Testing eight moments of four fermion modes

The c are fermion operators, and n = c†c. Does any state have these means?
  (a) ⟨n₁⟩ = 0.2, ⟨n₂⟩ = 0.68, ⟨n₄⟩ = 0.8, ⟨n₁n₂⟩ = 0.04, ⟨n₃n₄⟩ = 0.16, ⟨n₄c†₁c₂⟩ = 0.2, ⟨c†₁c†₃c₄c₂⟩ = 0.32, ⟨c†₁c†₄c₃c₂⟩ = 0
  (b) ⟨n₁⟩ = 0.8, ⟨n₂⟩ = 0.5, ⟨n₄⟩ = 0.6, ⟨n₁n₂⟩ = 0.4, ⟨n₃n₄⟩ = 0.1, ⟨n₄c†₁c₂⟩ = 0.2, ⟨c†₁c†₃c₄c₂⟩ = 0, ⟨c†₁c†₄c₃c₂⟩ = 0
  (c) ⟨n₁⟩ = 0.84, ⟨n₂⟩ = 0.7, ⟨n₄⟩ = 0.12, ⟨n₁n₂⟩ = 0.34, ⟨n₃n₄⟩ = 0, ⟨n₄c†₁c₂⟩ = −0.16, ⟨c†₁c†₃c₄c₂⟩ = −0.08, ⟨c†₁c†₄c₃c₂⟩ = −0.2
  (d) ⟨n₁⟩ = 0.2, ⟨n₂⟩ = 0.3, ⟨n₄⟩ = 0.7, ⟨n₁n₂⟩ = 0, ⟨n₃n₄⟩ = 0.2, ⟨n₄c†₁c₂⟩ = 0.3, ⟨c†₁c†₃c₄c₂⟩ = 0.1, ⟨c†₁c†₄c₃c₂⟩ = 0

(a) For A = x₁·c†₁c₂ + x₂·c†₂c₁ + x₃·c†₃c₄ + x₄·n₄ with real x, every state has ⟨A†A⟩ = xᵀMx ≥ 0 (the G condition). Here Mᵢⱼ is the real part of ⟨Oᵢ†Oⱼ⟩, for the operators O in A. The given means are real, so the adjoint of each operator has the same mean:
  M₁₁ = ⟨n₂⟩ − ⟨n₁n₂⟩; M₁₂ = 0; M₁₃ = ⟨c†₁c†₄c₃c₂⟩; M₁₄ = ⟨n₄c†₁c₂⟩
  M₂₂ = ⟨n₁⟩ − ⟨n₁n₂⟩; M₂₃ = ⟨c†₁c†₃c₄c₂⟩; M₂₄ = ⟨n₄c†₁c₂⟩
  M₃₃ = ⟨n₄⟩ − ⟨n₃n₄⟩; M₃₄ = 0
  M₄₄ = ⟨n₄⟩
With the given numbers, M = [[0.64, 0, 0, 0.2], [0, 0.16, 0.32, 0.2], [0, 0.32, 0.64, 0], [0.2, 0.2, 0, 0.8]]. No principal 2 × 2 minor is negative. Completing squares,
  25xᵀMx = 4(x₂ + 2x₃)² + (1/16)(16x₁ + 5x₄)² + (5/944)(16x₂ + 59x₄)² − (80/59)x₂².

The squared forms are independent, so a negative coefficient makes xᵀMx negative for some x, and no state has these means. For example, A = −n₄ + 3c†₂c₁ − c†₃c₄ demands 9⟨n₁⟩ + 2⟨n₄⟩ − 9⟨n₁n₂⟩ − ⟨n₃n₄⟩ − 6⟨n₄c†₁c₂⟩ − 6⟨c†₁c†₃c₄c₂⟩ ≥ 0, but 9·0.2 + 2·0.8 − 9·0.04 − 0.16 − 6·0.2 − 6·0.32 = −0.24.

(b) With the given numbers, M = [[0.1, 0, 0, 0.2], [0, 0.4, 0, 0.2], [0, 0, 0.5, 0], [0.2, 0.2, 0, 0.6]]. Completing squares,
  10xᵀMx = 5x₃² + (x₁ + 2x₄)² + 2(x₂ + x₄)² + 2x₂².

No square has a negative coefficient, which proves nothing by itself. But the means are those of −2|1100⟩ + 2|1001⟩ + |0101⟩ + |0011⟩ (created in the order of the modes), of squared norm 10.

(c) With the given numbers, M = [[0.36, 0, −0.2, −0.16], [0, 0.5, −0.08, −0.16], [−0.2, −0.08, 0.12, 0], [−0.16, −0.16, 0, 0.12]]. Completing squares,
  50xᵀMx = (2/3)(−5x₁ − 2x₂ + 3x₃)² + (4/3)(x₁ − 5x₂ − 6x₄)² − (6/7)(8x₂ + 7x₄)² + (307/7)x₂².

No state has these means: A = n₄ + c†₁c₂ + c†₃c₄ demands ⟨n₂⟩ + 2⟨n₄⟩ − ⟨n₁n₂⟩ − ⟨n₃n₄⟩ + 2⟨n₄c†₁c₂⟩ + 2⟨c†₁c†₄c₃c₂⟩ ≥ 0, but 0.7 + 2·0.12 − 0.34 + 2·(−0.16) + 2·(−0.2) = −0.12.

(d) With the given numbers, M = [[0.3, 0, 0, 0.3], [0, 0.2, 0.1, 0.3], [0, 0.1, 0.5, 0], [0.3, 0.3, 0, 0.7]]. Completing squares,
  10xᵀMx = 3(x₁ + x₄)² + (1/4)(3x₂ + 4x₄)² + (1/5)(x₂ + 5x₃)² − (9/20)x₂².

No state has these means: A = −2n₄ + 2c†₁c₂ + 3c†₂c₁ − c†₃c₄ demands 9⟨n₁⟩ + 4⟨n₂⟩ + 5⟨n₄⟩ − 13⟨n₁n₂⟩ − ⟨n₃n₄⟩ − 20⟨n₄c†₁c₂⟩ − 6⟨c†₁c†₃c₄c₂⟩ − 4⟨c†₁c†₄c₃c₂⟩ ≥ 0, but 9·0.2 + 4·0.3 + 5·0.7 − 0.2 − 20·0.3 − 6·0.1 = −0.3.